The minimal polynomial of a cluster–Ising model on a single bond

Each site has a spin ½ with Pauli matrices X, Y, Z, and a string is a product of these. Without writing a matrix, find the lowest eigenvalue E₀ of
  (a) H = −X₁Z₂ − Z₁X₂ − 2Z₁Z₂
  (b) H = −2X₁Z₂ − 2Z₁X₂ + Z₁Z₂
  (c) H = −3X₁Z₂ − 3Z₁X₂ + X₁X₂

(a) In H², only commuting pairs leave cross terms:
  2(−X₁Z₂)(−Z₁X₂) = 2Y₁Y₂
Multiplying on,
  H² = 6 + 2Y₁Y₂
  H³ = −8X₁Z₂ − 8Z₁X₂ − 12Z₁Z₂ + 4X₁X₂
  H⁴ = 40 + 24Y₁Y₂

Try H⁴ = a + bH + cH² + dH³. Four of the coefficients require
  Y₁Y₂: 2c = 24
  X₁X₂: 4d = 0
  constant: a + 6c = 40
  X₁Z₂: −b − 8d = 0
The only solution is a = −32, b = 0, c = 12, d = 0, and it fits every string. No lower degree works, so the eigenvalues are exactly the roots of x⁴ − 12x² + 32 = (x − 2)(x + 2)(x² − 8). The lowest root is −2√2 ≈ −2.8284.

Dividing out that root leaves q(x) = x³ − 2√2 x² − 4x + 8√2, with q(E₀) = −16√2, and the projector on the lowest level is
  q(H)/q(E₀) = (1/4)[1 + (√2/2)X₁Z₂ + (√2/2)Z₁X₂ + (√2/2)Z₁Z₂ + Y₁Y₂ − (√2/2)X₁X₂].
Its trace is 4·(1/4) = 1, the number of ground states, and each coefficient in the bracket is that string's mean over them. As a check, ⟨H⟩ = −√2/2 − √2/2 − 2·(√2/2) = −2√2.

(b) The cross terms are
  2(−2X₁Z₂)(−2Z₁X₂) = 8Y₁Y₂
Multiplying on,
  H² = 9 + 8Y₁Y₂
  H³ = −34X₁Z₂ − 34Z₁X₂ + 9Z₁Z₂ − 8X₁X₂
  H⁴ = 145 + 144Y₁Y₂

Try H⁴ = a + bH + cH² + dH³. Four of the coefficients require
  Y₁Y₂: 8c = 144
  X₁X₂: −8d = 0
  constant: a + 9c = 145
  X₁Z₂: −2b − 34d = 0
The only solution is a = −17, b = 0, c = 18, d = 0, which fits every string and gives x⁴ − 18x² + 17 = (x − 1)(x + 1)(x² − 17). The lowest root is −√17 ≈ −4.1231.

Now q(x) = x³ − √17 x² − x + √17, with q(E₀) = −32√17, and
  q(H)/q(E₀) = (1/4)[1 + (4√17/17)X₁Z₂ + (4√17/17)Z₁X₂ − (√17/17)Z₁Z₂ + Y₁Y₂ + (√17/17)X₁X₂].
Its trace is 4·(1/4) = 1. As a check, ⟨H⟩ = −2·(4√17/17) − 2·(4√17/17) − √17/17 = −√17.

(c) The cross terms are
  2(−3X₁Z₂)(−3Z₁X₂) = 18Y₁Y₂
Multiplying on,
  H² = 19 + 18Y₁Y₂
  H³ = −111X₁Z₂ − 111Z₁X₂ + 19X₁X₂ − 18Z₁Z₂
  H⁴ = 685 + 684Y₁Y₂

Try H⁴ = a + bH + cH² + dH³. Four of the coefficients require
  Y₁Y₂: 18c = 684
  Z₁Z₂: −18d = 0
  constant: a + 19c = 685
  X₁Z₂: −3b − 111d = 0
The only solution is a = −37, b = 0, c = 38, d = 0, which fits every string and gives x⁴ − 38x² + 37 = (x − 1)(x + 1)(x² − 37). The lowest root is −√37 ≈ −6.0828.

Now q(x) = x³ − √37 x² − x + √37, with q(E₀) = −72√37, and
  q(H)/q(E₀) = (1/4)[1 + (6√37/37)X₁Z₂ + (6√37/37)Z₁X₂ − (√37/37)X₁X₂ + Y₁Y₂ + (√37/37)Z₁Z₂].
Its trace is 4·(1/4) = 1. As a check, ⟨H⟩ = −3·(6√37/37) − 3·(6√37/37) − √37/37 = −√37.